Slicing a valley into transverse oscillators

(a) A particle in two dimensions has H = −∇² + V with V = 2x⁴ − 4x + 4(y − x/2)² (ħ²/2m = 1). E₀ is its lowest energy. Bound E₀ from below by solving for y at fixed x, and from above by a trial state.
(b) As in (a), with V = 3x⁴ − 4x + 4(y − x/2)².
(c) As in (a), with V = 4x⁴ − 4x + 4(y − x/2)².

Bounds are rounded outwards (lower ones down, upper ones up). Gaps and percentages come from the rounded numbers as printed.

(a) At fixed x the y oscillator has energy at least 2. So E₀ is at least the lowest level of a particle on the line, for which now V = 2x⁴ − 4x + 2. For real W(x), integrating ‖ψ′ + Wψ‖² by parts gives H = A†A + U, with A = d/dx + W and U = V + W′ − W². As A†A ≥ 0, E₀ ≥ inf U, and a number lies under U if the difference can be written with no negative term.

With W = ax², U = (2 − a²)x⁴ + (2a − 4)x + 2, and inf U is largest near a = 1.24. For W = x²,
  W′ = 2x and W² = x⁴
  U = x⁴ − 2x + 2
  U − 3/4 = x⁴ − 2x + 5/4 = (x² − 1/2)² + (x − 1)² ≥ 0
so E₀ ≥ 3/4 = 0.75.

With W = bx² + a, U = (2 − b²)x⁴ − 2abx² + (2b − 4)x + 2 − a², and inf U is largest near a = −0.393 and b = 1.41. For W = 4x²/3 − 1/3,
  W′ = 8x/3 and W² = 16x⁴/9 − 8x²/9 + 1/9
  U = 2x⁴/9 + 8x²/9 − 4x/3 + 17/9
  U − 11/8 = 2x⁴/9 + 8x²/9 − 4x/3 + 37/72 = (32/37)(x − 37/48)² + 2x⁴/9 + 8x²/333 ≥ 0
so E₀ ≥ 11/8 > 1.37.

With W = kx² + bx + a, U = (2 − k²)x⁴ − 2bkx³ − (2ak + b²)x² + (−2ab + 2k − 4)x − a² + b + 2, and inf U is largest near a = −1.00, b = 1.00 and k = 1.00. For W = x² + x − 1,
  W′ = 2x + 1 and W² = x⁴ + 2x³ − x² − 2x + 1
  U = x⁴ − 2x³ + x² + 2
  U − 2 = x⁴ − 2x³ + x² = x²(x − 1)² ≥ 0
so E₀ ≥ 2.

Upper bound, in the plane. Under ψ², let x and y − κx/2 be independent Gaussians with variances α and β, and means x₀ and 0. The Gaussian has ⟨H⟩ = 1/(4α) + 1/(4β) + κ²/(16β) + 2x₀⁴ + 12x₀²α + 6α² − 4x₀ + 4β + (1 − κ)²(x₀² + α), and α = 1/5, β = 1/4, κ = 3/5 and x₀ = 1/2 give E₀ ≤ 5/4 + 1 + 9/100 − 207/200 + 1 + 9/125 = 2377/1000 < 2.38.

So 2.00 ≤ E₀ ≤ 2.38, a gap of 8.2% of the zero-point energy (4.63). Numerically (uncertified) E₀ ≈ 2.251. On the same scale the lower bounds 0.75, 1.37 and 2.00 miss it by 32%, 19% and 5.4%, and the upper by 2.8%. The problem on the line has its level near 2.136, so slicing causes 46% of the best lower bound's miss.

(b) At fixed x the y oscillator has energy at least 2. So E₀ is at least the lowest level of a particle on the line, for which now V = 3x⁴ − 4x + 2.

With W = ax², U = (3 − a²)x⁴ + (2a − 4)x + 2, and inf U is largest near a = 1.65. For W = 3x²/2,
  W′ = 3x and W² = 9x⁴/4
  U = 3x⁴/4 − x + 2
  U − 59/40 = 3x⁴/4 − x + 21/40 = (3/4)(x² − 1/2)² + (3/4)(x − 2/3)² + 1/240 ≥ 0
so E₀ ≥ 59/40 > 1.47.

With W = kx² + bx + a, U = (3 − k²)x⁴ − 2bkx³ − (2ak + b²)x² + (−2ab + 2k − 4)x − a² + b + 2, and inf U is largest near a = −0.875, b = 1.17 and k = 1.12. For W = 6x²/5 + x − 4/5,
  W′ = 12x/5 + 1 and W² = 36x⁴/25 + 12x³/5 − 23x²/25 − 8x/5 + 16/25
  U = 39x⁴/25 − 12x³/5 + 23x²/25 + 59/25
  U − 1467/625 = 39x⁴/25 − 12x³/5 + 23x²/25 + 8/625 = (x − 4/5)²[(39/25)(x + 2/65)² + 1/8125] + (46/625)(x − 2/5)² ≥ 0
so E₀ ≥ 1467/625 > 2.34.

Upper bound, in the plane. The Gaussian has ⟨H⟩ = 1/(4α) + 1/(4β) + κ²/(16β) + 3x₀⁴ + 18x₀²α + 9α² − 4x₀ + 4β + (1 − κ)²(x₀² + α), and α = 1/5, β = 3/10, κ = 3/5 and x₀ = 2/5 give E₀ ≤ 5/4 + 5/6 + 3/40 − 367/625 + 6/5 + 36/625 = 42431/15000 < 2.83.

So 2.34 ≤ E₀ ≤ 2.83, a gap of 10% of the zero-point energy (4.78). Numerically (uncertified) E₀ ≈ 2.697. On the same scale the lower bounds 1.47 and 2.34 miss it by 26% and 7.5%, and the upper by 2.8%. The problem on the line has its level near 2.587, so slicing causes 31% of the best lower bound's miss.

(c) At fixed x the y oscillator has energy at least 2. So E₀ is at least the lowest level of a particle on the line, for which now V = 4x⁴ − 4x + 2.

With W = ax², U = (4 − a²)x⁴ + (2a − 4)x + 2, and inf U is largest near a = 2.00. For W = 2x²,
  W′ = 4x and W² = 4x⁴
  U = 2
so E₀ ≥ 2.

With W = kx² + bx + a, U = (4 − k²)x⁴ − 2bkx³ − (2ak + b²)x² + (−2ab + 2k − 4)x − a² + b + 2, and inf U is largest near a = −0.799, b = 1.32 and k = 1.19. For W = 5x²/4 + 5x/4 − 3/4,
  W′ = 5x/2 + 5/4 and W² = 25x⁴/16 + 25x³/8 − 5x²/16 − 15x/8 + 9/16
  U = 39x⁴/16 − 25x³/8 + 5x²/16 + 3x/8 + 43/16
  U − 103/40 = 39x⁴/16 − 25x³/8 + 5x²/16 + 3x/8 + 9/80 = (39/16)(x² − 25x/39 − 1/6)² + (77/624)(x − 13/22)² + 3/1760 ≥ 0
so E₀ ≥ 103/40 > 2.57.

Upper bound, in the plane. The Gaussian has ⟨H⟩ = 1/(4α) + 1/(4β) + κ²/(16β) + 4x₀⁴ + 24x₀²α + 12α² − 4x₀ + 4β + (1 − κ)²(x₀² + α), and α = 1/6, β = 1/4, κ = 1/2 and x₀ = 1/3 give E₀ ≤ 3/2 + 1 + 1/16 − 41/81 + 1 + 5/72 = 4051/1296 < 3.13.

So 2.57 ≤ E₀ ≤ 3.13, a gap of 11% of the zero-point energy (4.89). Numerically (uncertified) E₀ ≈ 3.000. On the same scale the lower bounds 2.00 and 2.57 miss it by 20% and 8.8%, and the upper by 2.7%. The problem on the line has its level near 2.892, so slicing causes 25% of the best lower bound's miss.